Thermal magnetization of the spin-½ transverse-field Ising antiferromagnet on the Lieb lattice with two types of bond at T = 4

The infinite Lieb lattice has sites A, B and C in each cell (x,y). With a bare letter meaning cell 0, the bonds of type 1 are the translates of A–B, A–B(−1,0) and A–C; those of type 2 are the translates of A–C(0,−1). Each site has Pauli matrices X, Y, Z, and H is the sum of XᵢXⱼ over bonds of type 1, (1/4) XᵢXⱼ over bonds of type 2 and −2 Zᵢ over sites. Bound ⟨Z₁⟩, where spin 1 is on A, in any equilibrium state at temperature T = 4 that has all of H's symmetries.

Bounds are rounded outwards (lower ones down, upper ones up), unless marked "about". Gaps come from the printed numbers.

In equilibrium no local operator a can lower the free energy, which gives the energy–entropy balance ⟨a†[H,a]⟩/T ≥ ⟨a†a⟩ ln(⟨a†a⟩/⟨aa†⟩). The right side is convex, and so at least its tangent (1 + t)⟨a†a⟩ − c⟨aa†⟩ whenever c ≥ eᵗ.

Number the nearby sites 2 = B, 3 = B(−1,0), 4 = C, 5 = C(0,−1), 6 = A(1,0). Then [H, X₁] = −4iY₁ and [H, Z₁] = −2iY₁X₂ − 2iY₁X₃ − 2iY₁X₄ − (1/2)iY₁X₅, and so on. Symmetry, with complex conjugation, reduces the averages needed below to m₁ = ⟨Z₁⟩, m₂ = ⟨X₁X₂⟩, m₃ = ⟨X₁X₄⟩, m₄ = ⟨X₁X₅⟩, m₅ = ⟨Z₂⟩ and m₆ = ⟨X₁X₆⟩. Each inequality is scaled to whole numbers.

For a lower bound:
a = X₁ + iY₁ has ⟨a†a⟩ = 2 − 2m₁, ⟨aa†⟩ = 2 + 2m₁ and ⟨a†[H,a]⟩ = −8 + 8m₁ − 4m₂ − 2m₃ − (1/2)m₄, and with t = −1/4, c = 11/14 gives −108 + 284m₁ − 56m₂ − 28m₃ − 7m₄ ≥ 0.
a = Z₂ − iX₁Y₂ has ⟨a†a⟩ = 2 − 2m₂, ⟨aa†⟩ = 2 + 2m₂ and ⟨a†[H,a]⟩ = 4 + 4m₁ − 8m₂ + 4m₅ + 4m₆, and with t = 1, c = 11/4 gives 5 + 2m₁ + 15m₂ + 2m₅ + 2m₆ ≥ 0.
Added with weights 2, 7, these make −181 + 582m₁ − 7m₂ − 56m₃ − 14m₄ + 14m₅ + 14m₆ ≥ 0. As no m exceeds 1 in size, m₁ ≥ 38/291, about 0.131.

For an upper bound:
a = X₁ − iY₁ has ⟨a†a⟩ = 2 + 2m₁, ⟨aa†⟩ = 2 − 2m₁ and ⟨a†[H,a]⟩ = 8 + 8m₁ − 4m₂ − 2m₃ − (1/2)m₄, and with t = 3/2, c = 9/2 gives 48 − 96m₁ − 8m₂ − 4m₃ − m₄ ≥ 0.
As no m exceeds 1 in size, m₁ ≤ 61/96, about 0.635.

Imposing this for every a on k connected sites, at 12 equally spaced t up to ±1.375, with stationarity and positive density matrices on k + 1 sites, is a semidefinite program. Gaps are relative to the last interval's midpoint, 0.433.
k | shapes of k sites | unknown averages | m₁ ≥ | m₁ ≤ | gap | time
1 | 3 | 12 | 0.216 | 0.593 | 87% | 0.2 s
2 | 3 | 68 | 0.346 | 0.500 | 36% | 0.4 s
3 | 6 | 402 | 0.383 | 0.482 | 23% | 7 s

At k = 3, the range is [−0.975, 0.975] without the balance inequalities, [0.383, 0.819] with only the negative t, [0.296, 0.483] with only the positive t, and [0.377, 0.484] with four t up to ±1.125. Leaving out stationarity gives [0.364, 0.490]. At other temperatures, with the t spaced to suit, it is [0.119, 0.128] at T = 16, [0.225, 0.256] at T = 8, [0.546, 0.756] at T = 2 and [0.650, 0.899] at T = 1.